Three-index inequalities that P, Q and G leave violated

Example 1: phosphine borane with its P–H6, P–H7 and P–H8 bonds stretched to 3.15 Å, in 6-31G

Phosphine borane (BH₆P, SMILES [BH3-][PH3+]), with its P–H6, P–H7 and P–H8 bonds stretched from 1.39 to 3.15 Å. Its nuclei are fixed at these points, in Å:
B 0 1.47 0
P 0 −0.436 0
H3 −0.576 1.773 −0.998
H4 −0.576 1.773 0.998
H5 1.152 1.773 0
H6 1.355 −2.043 −2.346
H7 1.355 −2.043 2.346
H8 −2.709 −2.043 0
We keep 14 electrons in 28 localized RHF/6-31G orbitals, and freeze 12 core electrons. Filled in Hartree–Fock: 1 = σ(B–P), 2 = σ(B–H3), 3 = σ(B–H4), 4 = σ(B–H5), 5 = s(P), 6 = σ(H6–P–H8), 7 = σ(H7–P–H8). Empty: 8 = σ*(B–P), 9 = σ*(B–H3), 10 = σ*(B–H4), 11 = σ*(B–H5), 12 = σ*(P–H7), 13 = σ*(P–H8), 14 = s(H6) + s(H7) + s(H8). Outer (empty, and beyond the valence shells): 15–18 = s, px, py, pz on B; 19–22 = s, px, py, pz on P; 23 = s on H3; 24 = s on H4; 25 = s on H5; 26 = s on H6; 27 = s on H7; 28 = s on H8.

H is the Hamiltonian in these orbitals, defined by its integrals rounded to doubles, and E₀ is its lowest singlet energy, in this finite basis and not the continuum. Energies are in millihartree, measured from the Hartree–Fock energy, rounded to −368.19537 hartree. Hartree–Fock means the solution that our iterations reach, which need not be the lowest. Bounds are proved, rounding errors included, and other numbers are only computed. The bounds are rounded outwards, and the windows between them come from the printed numbers. A solve can stop short of its optimum, usually by under 0.1 millihartree, so two solves of the same program can differ slightly.

A lower bound L comes from a semidefinite program that writes H − L as a sum of squares, plus terms that vanish at this electron number and spin. The P, Q and G conditions supply the squares O†O in which O is a sum of terms a_p a_q (P), of terms a†_p a†_q (Q), or of terms a†_p a_q and a constant (G). The T2′ condition supplies (C + u)†(C + u) + (C + v)(C + v)†, whose three-body parts cancel. Here C is a sum of cubic terms a†_p a_q a_r, and u and v are sums of single annihilators. The T1 condition supplies C†C + CC† with C a sum of terms a_p a_q a_r. For a singlet, T1 and T2′ each split by the spin of C, into a doublet and a quartet part. The quartet part of T2′ has no u or v, so it is plain T2. The dual program minimizes the energy over one- and two-electron density matrices that give the vanishing terms a zero mean and no allowed square a negative one. No real state need have these relaxed density matrices. A square's mean is a quadratic form in its coefficients, so each condition says that this form's matrix has no negative eigenvalue. To write it, we normal-order the terms with respect to Hartree–Fock, and count distinct products of spin-orbital operators as orthonormal.

An upper bound comes from a trial state, for which we try two or more choices of orbitals and starting point, suggested by a rough solve with the whole T2′ doublet, and keep the most promising. Apart from the bound, we compute the state's second-order perturbation correction, from a random sample of its terms if there are too many to sum.

A selected-CI trial state of about 1 million determinants in atom-centred orbitals gives E₀ ≤ −429.6, and second-order perturbation theory would lower its energy by 8.9. P, Q and G give E₀ ≥ −518.4, so the window between the bounds is 88.8 wide.

We show by hand that no state has the relaxed density matrices of P, Q and G. Any C that is cubic in creators and annihilators has {C†, C} = C†C + CC† ≥ 0, and this anticommutator is at most a two-electron operator. To find short C that violate it, we take the terms that weigh most in the lowest eigenvectors of the T1 and T2 matrices, up to 900 for each spin and symmetry, and run a beam search over sums of up to four of them. Here are a few, picked for both violation and variety, with their coefficients rounded to integers. Spin orbitals are written as an orbital's number and a spin, n is a†a, and means are in thousandths. Everything is real, so ⟨{B†, A}⟩ = ⟨{A†, B}⟩.

Inequality 1 is of type T2, on 1 = σ(B–P), 5 = s(P), 8 = σ*(B–P) and 14 = s(H6) + s(H7) + s(H8).
Let A = a†5↓ a8↑ a5↑, B = a†5↓ a8↑ a1↑ and D = a†14↓ a8↑ a5↑.
{A†, A} = n5↓ + n5↑ n8↑ − n5↑ n5↓ − n5↓ n8↑
{B†, B} = n5↓ + n1↑ n8↑ − n1↑ n5↓ − n5↓ n8↑
{D†, D} = n14↓ + n5↑ n8↑ − n5↑ n14↓ − n8↑ n14↓
{A†, B} = n8↑ a†5↑ a1↑ − n5↓ a†5↑ a1↑
{A†, D} = a†14↓ a5↓ − n5↑ a†14↓ a5↓ − n8↑ a†14↓ a5↓
{B†, D} = −a†1↑ a†14↓ a5↓ a5↑
operator | trial state | relaxed
n5↓ | 965.88 | 920.93
n5↑ n8↑ | 20.95 | 19.00
n5↑ n5↓ | 943.26 | 873.81
n5↓ n8↑ | 21.66 | 21.40
n8↑ a†5↑ a1↑ | 2.21 | 2.18
n5↓ a†5↑ a1↑ | 22.65 | 63.14
a†14↓ a5↓ | −37.52 | 8.40
n5↑ a†14↓ a5↓ | −36.89 | 10.93
n8↑ a†14↓ a5↓ | −1.31 | −3.73
n1↑ n8↑ | 11.90 | 10.70
n1↑ n5↓ | 924.12 | 827.08
a†1↑ a†14↓ a5↓ a5↑ | −1.68 | −10.73
n14↓ | 442.58 | 407.83
n5↑ n14↓ | 428.73 | 366.75
n8↑ n14↓ | 12.03 | 16.75
At the relaxed density matrices:
⟨{A†, A}⟩ = 920.93 + 19.00 − 873.81 − 21.40 = 44.72
⟨{B†, B}⟩ = 920.93 + 10.70 − 827.08 − 21.40 = 83.15
⟨{D†, D}⟩ = 407.83 + 19.00 − 366.75 − 16.75 = 43.33
⟨{A†, B}⟩ = 2.18 − 63.14 = −60.96
⟨{A†, D}⟩ = 8.40 − 10.93 + 3.73 = 1.20
⟨{B†, D}⟩ = 10.73
Take C = 4A + 3B − D. Then ⟨{C†, C}⟩ = 16·44.72 + 9·83.15 + 43.33 − 24·60.96 − 8·1.20 − 6·10.73 = −29.82.
That is negative, where the trial state gives 155.25. Imposing T2′ on these triples of orbitals, with every choice of spins and any u and v, raises the lower bound by 0.02.

Inequality 2 is of type T1, on 2 = σ(B–H3), 3 = σ(B–H4), 6 = σ(H6–P–H8), 7 = σ(H7–P–H8), 9 = σ*(B–H3) and 12 = σ*(P–H7).
Let A = a12↑ a9↑ a2↑, B = a12↑ a9↑ a3↑, D = a12↑ a9↑ a7↑ and F = a12↑ a9↑ a6↑.
{A†, A} = 1 − n2↑ − n9↑ − n12↑ + n2↑ n9↑ + n2↑ n12↑ + n9↑ n12↑
{B†, B} = 1 − n3↑ − n9↑ − n12↑ + n3↑ n9↑ + n3↑ n12↑ + n9↑ n12↑
{D†, D} = 1 − n7↑ − n9↑ − n12↑ + n7↑ n9↑ + n7↑ n12↑ + n9↑ n12↑
{F†, F} = 1 − n6↑ − n9↑ − n12↑ + n6↑ n9↑ + n6↑ n12↑ + n9↑ n12↑
{A†, B} = −a†2↑ a3↑ + n9↑ a†2↑ a3↑ + n12↑ a†2↑ a3↑
{A†, D} = −a†2↑ a7↑ + n9↑ a†2↑ a7↑ + n12↑ a†2↑ a7↑
{A†, F} = −a†2↑ a6↑ + n9↑ a†2↑ a6↑ + n12↑ a†2↑ a6↑
{B†, D} = −a†3↑ a7↑ + n9↑ a†3↑ a7↑ + n12↑ a†3↑ a7↑
{B†, F} = −a†3↑ a6↑ + n9↑ a†3↑ a6↑ + n12↑ a†3↑ a6↑
{D†, F} = −a†7↑ a6↑ + n9↑ a†7↑ a6↑ + n12↑ a†7↑ a6↑
operator | trial state | relaxed
n2↑ | 973.36 | 954.52
n9↑ | 10.81 | 19.05
n12↑ | 230.39 | 253.89
n2↑ n9↑ | 2.71 | 2.51
n2↑ n12↑ | 218.95 | 226.94
n9↑ n12↑ | 2.21 | 4.74
a†2↑ a3↑ | 4.69 | 4.15
n9↑ a†2↑ a3↑ | 0.45 | 0.85
n12↑ a†2↑ a3↑ | 2.52 | 6.44
a†2↑ a7↑ | −46.52 | −49.88
n9↑ a†2↑ a7↑ | −0.38 | −0.50
n12↑ a†2↑ a7↑ | −20.53 | −19.18
a†2↑ a6↑ | 13.21 | 13.79
n9↑ a†2↑ a6↑ | 0.06 | 0.04
n12↑ a†2↑ a6↑ | 4.03 | 3.98
n3↑ | 973.44 | 954.52
n3↑ n9↑ | 9.97 | 10.61
n3↑ n12↑ | 220.69 | 233.55
a†3↑ a7↑ | 13.30 | 13.79
n9↑ a†3↑ a7↑ | 0.13 | 0.21
n12↑ a†3↑ a7↑ | 2.42 | 2.26
a†3↑ a6↑ | −46.29 | −49.88
n9↑ a†3↑ a6↑ | −0.49 | −0.17
n12↑ a†3↑ a6↑ | −17.69 | −13.68
n7↑ | 590.19 | 635.13
n7↑ n9↑ | 5.63 | 9.00
n7↑ n12↑ | 63.85 | 83.27
a†7↑ a6↑ | −0.75 | 1.49
n9↑ a†7↑ a6↑ | 0.11 | 0.22
n12↑ a†7↑ a6↑ | 18.36 | 41.16
n6↑ | 591.20 | 635.12
n6↑ n9↑ | 6.06 | 9.59
n6↑ n12↑ | 84.75 | 125.83
At the relaxed density matrices:
⟨{A†, A}⟩ = 1000 − 954.52 − 19.05 − 253.89 + 2.51 + 226.94 + 4.74 = 6.73
⟨{B†, B}⟩ = 1000 − 954.52 − 19.05 − 253.89 + 10.61 + 233.55 + 4.74 = 21.44
⟨{D†, D}⟩ = 1000 − 635.13 − 19.05 − 253.89 + 9.00 + 83.27 + 4.74 = 188.94
⟨{F†, F}⟩ = 1000 − 635.12 − 19.05 − 253.89 + 9.59 + 125.83 + 4.74 = 232.10
⟨{A†, B}⟩ = −4.15 + 0.85 + 6.44 = 3.14
⟨{A†, D}⟩ = 49.88 − 0.50 − 19.18 = 30.20
⟨{A†, F}⟩ = −13.79 + 0.04 + 3.98 = −9.77
⟨{B†, D}⟩ = −13.79 + 0.21 + 2.26 = −11.32
⟨{B†, F}⟩ = 49.88 − 0.17 − 13.68 = 36.03
⟨{D†, F}⟩ = −1.49 + 0.22 + 41.16 = 39.89
Take C = 8A − 4B − 2D + F. Then ⟨{C†, C}⟩ = 64·6.73 + 16·21.44 + 4·188.94 + 232.10 − 64·3.14 − 32·30.20 − 16·9.77 − 16·11.32 − 8·36.03 − 4·39.89 = −190.98.
That is negative, where the trial state gives 780.22. Imposing T1 on these triples of orbitals, with every choice of spins, raises the lower bound by less than 0.01.

Inequality 3 is of type T1, on 3 = σ(B–H4), 4 = σ(B–H5), 6 = σ(H6–P–H8), 7 = σ(H7–P–H8), 11 = σ*(B–H5) and 13 = σ*(P–H8).
Let A = a13↑ a11↑ a4↑, B = a13↑ a11↑ a3↑, D = a13↑ a11↑ a6↑ and F = a13↑ a11↑ a7↑.
{A†, A} = 1 − n4↑ − n11↑ − n13↑ + n4↑ n11↑ + n4↑ n13↑ + n11↑ n13↑
{B†, B} = 1 − n3↑ − n11↑ − n13↑ + n3↑ n11↑ + n3↑ n13↑ + n11↑ n13↑
{D†, D} = 1 − n6↑ − n11↑ − n13↑ + n6↑ n11↑ + n6↑ n13↑ + n11↑ n13↑
{F†, F} = 1 − n7↑ − n11↑ − n13↑ + n7↑ n11↑ + n7↑ n13↑ + n11↑ n13↑
{A†, B} = −a†4↑ a3↑ + n11↑ a†4↑ a3↑ + n13↑ a†4↑ a3↑
{A†, D} = −a†4↑ a6↑ + n11↑ a†4↑ a6↑ + n13↑ a†4↑ a6↑
{A†, F} = −a†4↑ a7↑ + n11↑ a†4↑ a7↑ + n13↑ a†4↑ a7↑
{B†, D} = −a†3↑ a6↑ + n11↑ a†3↑ a6↑ + n13↑ a†3↑ a6↑
{B†, F} = −a†3↑ a7↑ + n11↑ a†3↑ a7↑ + n13↑ a†3↑ a7↑
{D†, F} = −a†6↑ a7↑ + n11↑ a†6↑ a7↑ + n13↑ a†6↑ a7↑
operator | trial state | relaxed
n4↑ | 970.02 | 950.95
n11↑ | 10.77 | 19.04
n13↑ | 223.27 | 253.88
n4↑ n11↑ | 2.63 | 2.46
n4↑ n13↑ | 210.28 | 224.65
n11↑ n13↑ | 2.13 | 4.57
a†4↑ a3↑ | 4.87 | 3.72
n11↑ a†4↑ a3↑ | 0.46 | 0.86
n13↑ a†4↑ a3↑ | 2.46 | 5.75
a†4↑ a6↑ | 40.78 | 40.57
n11↑ a†4↑ a6↑ | 0.17 | 0.16
n13↑ a†4↑ a6↑ | 16.41 | 16.19
a†4↑ a7↑ | 41.01 | 40.57
n11↑ a†4↑ a7↑ | 0.16 | 0.16
n13↑ a†4↑ a7↑ | 18.06 | 16.35
n3↑ | 973.44 | 954.52
n3↑ n11↑ | 9.92 | 10.61
n3↑ n13↑ | 213.92 | 234.92
a†3↑ a6↑ | −46.29 | −49.88
n11↑ a†3↑ a6↑ | −0.47 | −0.22
n13↑ a†3↑ a6↑ | −14.99 | −11.16
a†3↑ a7↑ | 13.30 | 13.79
n11↑ a†3↑ a7↑ | 0.16 | −0.01
n13↑ a†3↑ a7↑ | 7.08 | 4.63
n6↑ | 591.20 | 635.12
n6↑ n11↑ | 5.85 | 9.24
n6↑ n13↑ | 65.56 | 87.31
a†6↑ a7↑ | −0.75 | 1.49
n11↑ a†6↑ a7↑ | −0.23 | −0.40
n13↑ a†6↑ a7↑ | −17.86 | −41.32
n7↑ | 590.19 | 635.13
n7↑ n11↑ | 5.84 | 9.25
n7↑ n13↑ | 83.41 | 126.72
At the relaxed density matrices:
⟨{A†, A}⟩ = 1000 − 950.95 − 19.04 − 253.88 + 2.46 + 224.65 + 4.57 = 7.81
⟨{B†, B}⟩ = 1000 − 954.52 − 19.04 − 253.88 + 10.61 + 234.92 + 4.57 = 22.66
⟨{D†, D}⟩ = 1000 − 635.12 − 19.04 − 253.88 + 9.24 + 87.31 + 4.57 = 193.08
⟨{F†, F}⟩ = 1000 − 635.13 − 19.04 − 253.88 + 9.25 + 126.72 + 4.57 = 232.49
⟨{A†, B}⟩ = −3.72 + 0.86 + 5.75 = 2.89
⟨{A†, D}⟩ = −40.57 + 0.16 + 16.19 = −24.22
⟨{A†, F}⟩ = −40.57 + 0.16 + 16.35 = −24.06
⟨{B†, D}⟩ = 49.88 − 0.22 − 11.16 = 38.50
⟨{B†, F}⟩ = −13.79 − 0.01 + 4.63 = −9.17
⟨{D†, F}⟩ = −1.49 − 0.40 − 41.32 = −43.21
Take C = 8A − 3B + 2D + F. Then ⟨{C†, C}⟩ = 64·7.81 + 9·22.66 + 4·193.08 + 232.49 − 48·2.89 − 32·24.22 − 16·24.06 − 12·38.50 + 6·9.17 − 4·43.21 = −169.95.
That is negative, where the trial state gives 681.08. Imposing T1 on these triples of orbitals, with every choice of spins, raises the lower bound by less than 0.01.

Now we try longer operators. For each condition below we find the lowest eigenvector of its whole matrix at the relaxed density matrices of P, Q and G. We rank its cubic terms by their squared coefficient times their diagonal element's height above that eigenvalue. We take the highest, with every choice of spins on the same orbitals, and impose the condition on those alone, with any u and v for T2′. The eigenvalues are those of that smaller matrix, in thousandths. A negative eigenvalue is a violation, and any above −0.05 is shown as 0.

T2 quartet:
cubic terms | lowest eigenvalue | fifth | E₀ ≥ | gain
10 | 0 | 0 | −518.4 | 0.0
30 | −10.5 | 0 | −518.4 | 0.0
100 | −42.4 | 0 | −518.0 | 0.4
300 | −50.6 | −1.9 | −517.8 | 0.6
1000 | −53.6 | −13.9 | −515.4 | 3.0
3000 | −54.2 | −21.2 | −510.6 | 7.8
10584 (all) | −54.2 | −25.7 | −498.2 | 20.2

T2′ doublet:
cubic terms | lowest eigenvalue | fifth | E₀ ≥ | gain
19 | 0 | 0 | −518.4 | 0.0
50 | 0 | 0 | −518.4 | 0.0
164 | −63.2 | −10.2 | −518.0 | 0.4
459 | −99.0 | −38.2 | −516.5 | 1.9
1465 | −116.2 | −57.1 | −506.9 | 11.5
4211 | −121.9 | −65.0 | −482.6 | 35.8
21952 (all) | −123.2 | −72.1 | −448.9 | 69.5

Example 2: iminoborane with its B–N–H4 angle at 95°, in 6-31G

The definitions and methods carry over from above, with every symbol now referring to this example.

Iminoborane (BH₂N, SMILES B=N), with its B–N–H4 angle set to 95°. Its nuclei are fixed at these points, in Å:
B −0.148 0.62 0
N 0.005 −0.611 0
H3 −0.288 1.751 0
H4 0.994 −0.575 0
We keep 10 electrons in 20 localized RHF/6-31G orbitals, and freeze 4 core electrons. Filled in Hartree–Fock: 1 = σ(B–N), 2 = πz(B–N), 3 = σ(B–H3), 4 = sp(N), 5 = σ(N–H4). Empty: 6 = π*(B–N), 7 = πz*(B–N), 8 = σ*(B–N), 9 = σ*(B–H3), 10 = σ*(N–H4). Outer (empty, and beyond the valence shells): 11–14 = s, px, py, pz on B; 15–18 = s, px, py, pz on N; 19 = s on H3; 20 = s on H4.

Energies are in millihartree, measured from the Hartree–Fock energy, rounded to −80.21133 hartree.

A selected-CI trial state of about 1 million determinants in localized orbitals gives E₀ ≤ −187.3, and second-order perturbation theory would lower its energy by 0.12. P, Q and G give E₀ ≥ −230.2, so the window between the bounds is 42.9 wide.

Inequality 1 is of type T1, on 2 = πz(B–N), 4 = sp(N) and 7 = πz*(B–N).
Let C = a7↑ a4↑ a2↑.
{C†, C} = 1 − n2↑ − n4↑ − n7↑ + n2↑ n4↑ + n2↑ n7↑ + n4↑ n7↑
operator | trial state | relaxed
n2↑ | 964.97 | 953.93
n4↑ | 975.78 | 964.95
n7↑ | 30.99 | 38.87
n2↑ n4↑ | 943.40 | 923.86
n2↑ n7↑ | 3.79 | 3.51
n4↑ n7↑ | 27.27 | 28.95
At the relaxed density matrices:
⟨{C†, C}⟩ = 1000 − 953.93 − 964.95 − 38.87 + 923.86 + 3.51 + 28.95 = −1.43
That is negative, where the trial state gives 2.72. Imposing T1 on this triple of orbitals, with every choice of spins, raises the lower bound by 0.03.

Inequality 2 is of type T2, on 5 = σ(N–H4), 7 = πz*(B–N) and 10 = σ*(N–H4).
Let A = a†7↑ a10↑ a5↑ and B = a†7↓ a5↓ a10↑.
{A†, A} = n7↑ − n5↑ n7↑ + n5↑ n10↑ − n7↑ n10↑
{B†, B} = n7↓ + n5↓ n10↑ − n7↓ n10↑ − n5↓ n7↓
{A†, B} = −a†5↑ a†7↓ a5↓ a7↑
operator | trial state | relaxed
n7↑ | 31.0 | 38.9
n5↑ n7↑ | 29.1 | 34.0
n5↑ n10↑ | 2.2 | 1.8
n7↑ n10↑ | 0.5 | 6.8
a†5↑ a†7↓ a5↓ a7↑ | −0.7 | −2.3
n7↓ | 31.0 | 38.9
n5↓ n10↑ | 5.1 | 4.5
n7↓ n10↑ | 1.4 | 8.2
n5↓ n7↓ | 29.1 | 34.0
At the relaxed density matrices:
⟨{A†, A}⟩ = 38.9 − 34.0 + 1.8 − 6.8 = −0.1
⟨{B†, B}⟩ = 38.9 + 4.5 − 8.2 − 34.0 = 1.2
⟨{A†, B}⟩ = 2.3
Take C = A − B. Then ⟨{C†, C}⟩ = −0.1 + 1.2 − 2·2.3 = −3.5.
That is negative, where the trial state gives 7.8. Imposing T2′ on these triples of orbitals, with every choice of spins and any u and v, raises the lower bound by 0.04.

Inequality 3 is of type T2, on 1 = σ(B–N), 2 = πz(B–N), 5 = σ(N–H4), 6 = π*(B–N), 7 = πz*(B–N) and 10 = σ*(N–H4).
Let A = a†7↓ a10↑ a5↑, B = a†7↓ a10↑ a1↑ and D = a†2↓ a10↑ a6↑.
{A†, A} = n7↓ + n5↑ n10↑ − n5↑ n7↓ − n7↓ n10↑
{B†, B} = n7↓ + n1↑ n10↑ − n1↑ n7↓ − n7↓ n10↑
{D†, D} = n2↓ + n6↑ n10↑ − n2↓ n6↑ − n2↓ n10↑
{A†, B} = n10↑ a†5↑ a1↑ − n7↓ a†5↑ a1↑
{A†, D} = −a†5↑ a†2↓ a7↓ a6↑
{B†, D} = −a†1↑ a†2↓ a7↓ a6↑
operator | trial state | relaxed
n7↓ | 30.99 | 38.87
n5↑ n10↑ | 2.19 | 1.81
n5↑ n7↓ | 28.40 | 31.66
n7↓ n10↑ | 1.39 | 8.16
n10↑ a†5↑ a1↑ | 1.74 | 2.80
n7↓ a†5↑ a1↑ | 0.65 | 0.66
a†5↑ a†2↓ a7↓ a6↑ | −35.31 | −49.97
n1↑ n10↑ | 10.28 | 10.39
n1↑ n7↓ | 28.41 | 32.84
a†1↑ a†2↓ a7↓ a6↑ | 12.69 | 17.50
n2↓ | 964.97 | 953.93
n6↑ n10↑ | 0.77 | 7.38
n2↓ n6↑ | 16.68 | 19.81
n2↓ n10↑ | 9.75 | 9.47
At the relaxed density matrices:
⟨{A†, A}⟩ = 38.87 + 1.81 − 31.66 − 8.16 = 0.86
⟨{B†, B}⟩ = 38.87 + 10.39 − 32.84 − 8.16 = 8.26
⟨{D†, D}⟩ = 953.93 + 7.38 − 19.81 − 9.47 = 932.03
⟨{A†, B}⟩ = 2.80 − 0.66 = 2.14
⟨{A†, D}⟩ = 49.97
⟨{B†, D}⟩ = −17.50
Take C = 15A − 4B − D. Then ⟨{C†, C}⟩ = 225·0.86 + 16·8.26 + 932.03 − 120·2.14 − 30·49.97 − 8·17.50 = −638.21.
That is negative, where the trial state gives 593.96. Imposing T2′ on these triples of orbitals, with every choice of spins and any u and v, raises the lower bound by 0.12.

Inequality 4 is of type T1, on 2 = πz(B–N), 3 = σ(B–H3), 4 = sp(N) and 7 = πz*(B–N).
Let A = a7↑ a2↑ a2↓, B = a7↑ a3↑ a3↓ and D = a7↑ a4↑ a4↓.
{A†, A} = 1 − n2↑ − n7↑ − n2↓ + n2↑ n7↑ + n2↑ n2↓ + n2↓ n7↑
{B†, B} = 1 − n3↑ − n7↑ − n3↓ + n3↑ n7↑ + n3↑ n3↓ + n3↓ n7↑
{D†, D} = 1 − n4↑ − n7↑ − n4↓ + n4↑ n7↑ + n4↑ n4↓ + n4↓ n7↑
{A†, B} = a†2↑ a†2↓ a3↓ a3↑
{A†, D} = a†2↑ a†2↓ a4↓ a4↑
{B†, D} = a†3↑ a†3↓ a4↓ a4↑
operator | trial state | relaxed
n2↑ | 964.97 | 953.93
n7↑ | 30.99 | 38.87
n2↓ | 964.97 | 953.93
n2↑ n7↑ | 3.79 | 3.51
n2↑ n2↓ | 948.15 | 929.61
n2↓ n7↑ | 12.87 | 13.50
a†2↑ a†2↓ a3↓ a3↑ | 3.35 | 7.22
a†2↑ a†2↓ a4↓ a4↑ | 4.31 | 5.39
n3↑ | 985.09 | 977.76
n3↓ | 985.09 | 977.76
n3↑ n7↑ | 28.77 | 26.18
n3↑ n3↓ | 980.65 | 975.35
n3↓ n7↑ | 29.58 | 25.64
a†3↑ a†3↓ a4↓ a4↑ | 2.19 | 4.59
n4↑ | 975.78 | 964.95
n4↓ | 975.78 | 964.95
n4↑ n7↑ | 27.27 | 28.95
n4↑ n4↓ | 960.01 | 946.21
n4↓ n7↑ | 25.94 | 26.49
At the relaxed density matrices:
⟨{A†, A}⟩ = 1000 − 953.93 − 38.87 − 953.93 + 3.51 + 929.61 + 13.50 = −0.11
⟨{B†, B}⟩ = 1000 − 977.76 − 38.87 − 977.76 + 26.18 + 975.35 + 25.64 = 32.78
⟨{D†, D}⟩ = 1000 − 964.95 − 38.87 − 964.95 + 28.95 + 946.21 + 26.49 = 32.88
⟨{A†, B}⟩ = 7.22
⟨{A†, D}⟩ = 5.39
⟨{B†, D}⟩ = 4.59
Take C = 5A − B − D. Then ⟨{C†, C}⟩ = −25·0.11 + 32.78 + 32.88 − 10·7.22 − 10·5.39 + 2·4.59 = −54.01.
That is negative, where the trial state gives 93.28. Imposing T1 on these triples of orbitals, with every choice of spins, raises the lower bound by 0.03.

Inequality 5 is of type T2, on 1 = σ(B–N), 2 = πz(B–N), 3 = σ(B–H3) and 6 = π*(B–N).
Let A = a†2↓ a6↓ a3↑, B = a†2↑ a6↑ a3↑, D = a†2↓ a6↓ a1↑ and F = a†3↓ a6↓ a2↑.
{A†, A} = n2↓ − n2↓ n3↑ + n3↑ n6↓ − n2↓ n6↓
{B†, B} = n2↑ − n2↑ n3↑ − n2↑ n6↑ + n3↑ n6↑
{D†, D} = n2↓ − n1↑ n2↓ + n1↑ n6↓ − n2↓ n6↓
{F†, F} = n3↓ − n2↑ n3↓ + n2↑ n6↓ − n3↓ n6↓
{A†, B} = a†2↑ a†6↓ a2↓ a6↑
{A†, D} = −n2↓ a†3↑ a1↑ + n6↓ a†3↑ a1↑
{A†, F} = −a†3↑ a†3↓ a2↓ a2↑
{B†, D} = 0
{B†, F} = 0
{D†, F} = −a†1↑ a†3↓ a2↓ a2↑
operator | trial state | relaxed
n2↓ | 964.97 | 953.93
n2↓ n3↑ | 951.88 | 945.26
n3↑ n6↓ | 20.00 | 18.62
n2↓ n6↓ | 18.47 | 24.19
a†2↑ a†6↓ a2↓ a6↑ | −1.79 | −4.38
n2↓ a†3↑ a1↑ | 0.28 | 1.97
n6↓ a†3↑ a1↑ | −0.53 | −2.41
a†3↑ a†3↓ a2↓ a2↑ | 3.35 | 7.22
n2↑ | 964.97 | 953.93
n2↑ n3↑ | 951.24 | 943.22
n2↑ n6↑ | 18.47 | 24.19
n3↑ n6↑ | 19.44 | 18.55
n1↑ n2↓ | 956.71 | 945.95
n1↑ n6↓ | 19.68 | 23.72
a†1↑ a†3↓ a2↓ a2↑ | 0.87 | 2.10
n3↓ | 985.09 | 977.76
n2↑ n3↓ | 951.88 | 945.26
n2↑ n6↓ | 16.68 | 19.81
n3↓ n6↓ | 19.44 | 18.55
At the relaxed density matrices:
⟨{A†, A}⟩ = 953.93 − 945.26 + 18.62 − 24.19 = 3.10
⟨{B†, B}⟩ = 953.93 − 943.22 − 24.19 + 18.55 = 5.07
⟨{D†, D}⟩ = 953.93 − 945.95 + 23.72 − 24.19 = 7.51
⟨{F†, F}⟩ = 977.76 − 945.26 + 19.81 − 18.55 = 33.76
⟨{A†, B}⟩ = −4.38
⟨{A†, D}⟩ = −1.97 − 2.41 = −4.38
⟨{A†, F}⟩ = −7.22
⟨{D†, F}⟩ = −2.10
Take C = 4A + 2B + 2D + F. Then ⟨{C†, C}⟩ = 16·3.10 + 4·5.07 + 4·7.51 + 33.76 − 16·4.38 − 16·4.38 − 8·7.22 − 4·2.10 = −72.64.
That is negative, where the trial state gives 289.17. Imposing T2′ on these triples of orbitals, with every choice of spins and any u and v, raises the lower bound by 0.07.

Now we try longer operators.

T1 doublet:
cubic terms | lowest eigenvalue | fifth | E₀ ≥ | gain
13 | −5.2 | 0 | −230.1 | 0.1
43 | −8.7 | 0 | −229.7 | 0.5
143 | −11.4 | −2.5 | −228.4 | 1.8
424 | −12.1 | −5.9 | −226.5 | 3.7
2660 (all) | −12.3 | −8.0 | −217.7 | 12.5

T1 quartet:
cubic terms | lowest eigenvalue | fifth | E₀ ≥ | gain
10 | −2.7 | 0 | −230.1 | 0.1
30 | −3.7 | 0 | −229.9 | 0.3
100 | −4.1 | −0.5 | −229.6 | 0.6
1140 (all) | −4.2 | −2.3 | −228.1 | 2.1

T2′ doublet:
cubic terms | lowest eigenvalue | fifth | E₀ ≥ | gain
15 | −5.1 | 0 | −229.9 | 0.3
51 | −14.7 | 0 | −228.1 | 2.1
154 | −20.5 | −3.8 | −225.9 | 4.3
454 | −24.5 | −8.6 | −219.8 | 10.4
1406 | −26.5 | −15.1 | −204.9 | 25.3
8000 (all) | −26.9 | −20.5 | −188.8 | 41.4